Frustrating spins 1/2 and 3/2 on an 8-site fragment of the triangular lattice

Sites 1, 2, 5, 6, 8 have spin s = 3/2; sites 3, 4, 7 have spin s = 1/2. H = Σ J Sᵢ·Sⱼ over 10 bonds:
J = 1 on 1–3, 2–3, 3–5, 3–6, 4–5, 5–8, 6–7, 6–8
J = x on 1–2, 5–6
As x rises from 0, bound the first point x* at which the ground state's total spin changes.

Bounds are rounded outwards (lower ones down, upper ones up), and the intercepts and slopes of the states' lines are rounded up. Percentages come from the printed bounds.

Write H = A + xB. For x ≤ 0, Lieb–Mattis applies to the sublattices {1,2,5,6} and {3,4,7,8}, of spins 4×3/2 = 6 and 3×1/2 + 3/2 = 3, so S = 3. Let E be the lowest energy with S = 3, and F that of the other 9 sectors. Certified diagonalization (<0.1 s) gives, at x = 0:
S | multiplets | energy ≥ | slope ⟨B⟩ ≤
0 | 74 | −10.257 | −1.681
1 | 198 | −10.574 | −0.681
2 | 260 | −10.992 | 1.319
3 | 252 | −11.444 | 4.318
4 | 196 | −10.371 | 4.406
5 | 124 | −8.686 | 4.475
6 | 63 | −6.066 | 4.494
The 3 sectors left out have energy ≥ −2.440.

Split B into solvable pieces:
  S₁·S₂ ≥ −(3/2)×(3/2 + 1) = −3.75
  S₅·S₆ ≥ −(3/2)×(3/2 + 1) = −3.75
So B ≥ −3.75 − 3.75 = −7.5. By Weyl, F ≥ −10.992 − 7.5x while E's state at x = 0 gives E ≤ −11.443 + 4.318x, so x* ≥ 0.451/11.818 ≥ 0.0381.

E and F are concave, so they lie above their chords and below their states' lines ⟨A⟩ + x⟨B⟩. The spin holds while one of E's lines is under F's chords, and has changed once one of F's lines is under E's chords. A coarse scan first finds the spin changed at x = 0.5, so start there.
x = 0.5: E ≥ −9.334 with line −11.371 + 4.077x, and F ≥ −11.144 (S = 0) with line −10.188 − 1.909x.
  −11.443 + 4.318x minus F's chord is −0.451 at 0 and 1.86 at 0.5, so x* ≥ 0.5×0.451/2.311 ≥ 0.097.
  S = 2's line from x = 0, −10.991 + 1.319x, minus E's chord is 0.453 at 0 and −0.9975 at 0.5, so x* ≤ 0.5×0.453/1.4505 ≤ 0.157.
x = 0.13: E ≥ −10.885 with line −11.441 + 4.28x, and F ≥ −10.823 (S = 2) with line −10.988 + 1.28x.
  [0, 0.13] is safe: at worst, at 0.13, −10.884 < −10.823.
  −11.441 + 4.28x minus F's chord is −0.0616 at 0.13 and 1.843 at 0.5, so x* ≥ 0.13 + 0.37×0.0616/1.9046 ≥ 0.1419.
  −10.988 + 1.28x minus E's chord is 0.0634 at 0.13 and −1.014 at 0.5, so x* ≤ 0.13 + 0.37×0.0634/1.0774 ≤ 0.1518.
x = 0.155: E ≥ −10.778 with line −11.4398 + 4.2703x, and F ≥ −10.7906 (S = 2) with line −10.9876 + 1.2714x.
  −11.4398 + 4.2703x minus F's chord is −0.061661 at 0.13 and 0.0126965 at 0.155, so x* ≥ 0.13 + 0.025×0.061661/0.0743575 ≥ 0.1507.
  −10.9876 + 1.2714x minus E's chord is 0.062682 at 0.13 and −0.012533 at 0.155, so x* ≤ 0.13 + 0.025×0.062682/0.075215 ≤ 0.1509.

So 0.1507 ≤ x* ≤ 0.1509. The width is 0.13% of the lower end, and Weyl's bound reached 25% of that end. To first order in x, S = 2 would cross at (−10.992 + 11.444)/(4.318 − 1.319) ≈ 0.151. Classical spins start to cant near 0.167. Further diagonalization finds a ground state with S = 2 at x = 0.152; S = 0 at x = 0.5 and 1; S = 1 at x = 1.5 and 2; S = 2 at x = 3, 5 and 10.